Slicing a valley into transverse oscillators

(a) A particle in two dimensions has H = −∇² + V with V = 2x⁴ + x² + (x²/2 + 1/2)²y² (ħ²/2m = 1). E₀ is its lowest energy. Bound E₀ from below by solving for y at fixed x, and from above by a trial state.
(b) As in (a), with V = 2x⁴ + x² + (x² + 1/2)²y².
(c) As in (a), with V = 2x⁴ + x² + (3x² + 1/2)²y².

Bounds are rounded outwards (lower ones down, upper ones up). Gaps and percentages come from the rounded numbers as printed.

(a) At fixed x the y oscillator has energy at least x²/2 + 1/2. So E₀ is at least the lowest level of a particle on the line, for which now V = 2x⁴ + 3x²/2 + 1/2. Its ground state is even, so work on x > 0. For real W(x), integrating ‖ψ′ + Wψ‖² by parts gives H = A†A + U, with A = d/dx + W and U = V + W′ − W² (W(0) = 0 leaves no boundary term). As A†A ≥ 0, E₀ ≥ inf U, and a number lies under U if the difference can be written with no negative term.

With W = ax, U = 2x⁴ + (3/2 − a²)x² + a + 1/2, and inf U is largest near a = 1.65. For W = 3x/2,
  W′ = 3/2 and W² = 9x²/4
  U = 2x⁴ − 3x²/4 + 2
  U − 77/40 = 2x⁴ − 3x²/4 + 3/40 = 2(x² − 3/16)² + 3/640 ≥ 0
so E₀ ≥ 77/40 = 1.925.

With W = bx² + ax, U = (2 − b²)x⁴ − 2abx³ + (3/2 − a²)x² + 2bx + a + 1/2, and inf U is largest near a = 1.62 and b = 0.382. For W = 5x²/16 + 13x/8,
  W′ = 5x/8 + 13/8 and W² = 25x⁴/256 + 65x³/64 + 169x²/64
  U = 487x⁴/256 − 65x³/64 − 73x²/64 + 5x/8 + 17/8
  U − 455/216 = (x − 2/3)²(487x²/256 + 73x/48 + 1/24) + x/216 ≥ 0
so E₀ ≥ 455/216 > 2.106.

Upper bound, in the plane. Under ψ², let x and y be independent Gaussians with variances α and β, and means 0. The Gaussian has ⟨H⟩ = 1/(4α) + 1/(4β) + 6α² + α + β(3α²/4 + α/2 + 1/4), and α = 1/4 and β = 3/4 give E₀ ≤ 1 + 1/3 + 5/8 + 81/256 = 1747/768 < 2.275.

So 2.106 ≤ E₀ ≤ 2.275, a gap of 7.5% of the zero-point energy. Numerically (uncertified) E₀ ≈ 2.2476. On the same scale the lower bounds 1.925 and 2.106 miss it by 14% and 6.3%, and the upper by 1.2%. The problem on the line has its level near 2.2330, so slicing causes 10% of the best lower bound's miss.

(b) At fixed x the y oscillator has energy at least x² + 1/2. So E₀ is at least the lowest level of a particle on the line, for which now V = 2x⁴ + 2x² + 1/2.

With W = ax, U = 2x⁴ + (2 − a²)x² + a + 1/2, and inf U is largest near a = 1.77. For W = 5x/3,
  W′ = 5/3 and W² = 25x²/9
  U = 2x⁴ − 7x²/9 + 13/6
  U − 25/12 = 2x⁴ − 7x²/9 + 1/12 = 2(x² − 7/36)² + 5/648 ≥ 0
so E₀ ≥ 25/12 > 2.083.

With W = bx² + ax, U = (2 − b²)x⁴ − 2abx³ + (2 − a²)x² + 2bx + a + 1/2, and inf U is largest near a = 1.75 and b = 0.353. For W = 5x²/12 + 7x/4,
  W′ = 5x/6 + 7/4 and W² = 25x⁴/144 + 35x³/24 + 49x²/16
  U = 263x⁴/144 − 35x³/24 − 17x²/16 + 5x/6 + 9/4
  U − 667/300 = (x − 4/5)²(263x²/144 + 527x/360 + 67/3600) + (83/900)(x − 2/5)² ≥ 0
so E₀ ≥ 667/300 > 2.223.

Upper bound, in the plane. The Gaussian has ⟨H⟩ = 1/(4α) + 1/(4β) + 6α² + α + β(3α² + α + 1/4), and α = 5/24 and β = 2/3 give E₀ ≤ 6/5 + 3/8 + 15/32 + 113/288 = 877/360 < 2.437.

So 2.223 ≤ E₀ ≤ 2.437, a gap of 8.9% of the zero-point energy. Numerically (uncertified) E₀ ≈ 2.3927. On the same scale the lower bounds 2.083 and 2.223 miss it by 13% and 7.1%, and the upper by 1.9%. The problem on the line has its level near 2.3525, so slicing causes 24% of the best lower bound's miss.

(c) At fixed x the y oscillator has energy at least 3x² + 1/2. So E₀ is at least the lowest level of a particle on the line, for which now V = 2x⁴ + 4x² + 1/2.

With W = ax, U = 2x⁴ + (4 − a²)x² + a + 1/2, and inf U is largest near a = 2.21. For W = 7x/3,
  W′ = 7/3 and W² = 49x²/9
  U = 2x⁴ − 13x²/9 + 17/6
  U − 1667/648 = 2x⁴ − 13x²/9 + 169/648 = 2(x² − 13/36)² ≥ 0
so E₀ ≥ 1667/648 > 2.57.

With W = bx² + ax, U = (2 − b²)x⁴ − 2abx³ + (4 − a²)x² + 2bx + a + 1/2, and inf U is largest near a = 2.21 and b = 0.272. For W = 3x²/10 + 11x/5,
  W′ = 3x/5 + 11/5 and W² = 9x⁴/100 + 33x³/25 + 121x²/25
  U = 191x⁴/100 − 33x³/25 − 21x²/25 + 3x/5 + 27/10
  U − 27/10 = 191x⁴/100 − 33x³/25 − 21x²/25 + 3x/5 = x(x − 2/3)²(191x/100 + 232/195) + (12/325)x(x − 25/18)² ≥ 0
so E₀ ≥ 27/10 = 2.7.

Upper bound, in the plane. The Gaussian has ⟨H⟩ = 1/(4α) + 1/(4β) + 6α² + α + β(27α² + 3α + 1/4), and α = 1/6 and β = 1/3 give E₀ ≤ 3/2 + 3/4 + 1/3 + 1/2 = 37/12 < 3.09.

So 2.70 ≤ E₀ ≤ 3.09, a gap of 13% of the zero-point energy. Numerically (uncertified) E₀ ≈ 2.924. On the same scale the lower bounds 2.57 and 2.70 miss it by 12% and 7.7%, and the upper by 5.7%. The problem on the line has its level near 2.784, so slicing causes 63% of the best lower bound's miss.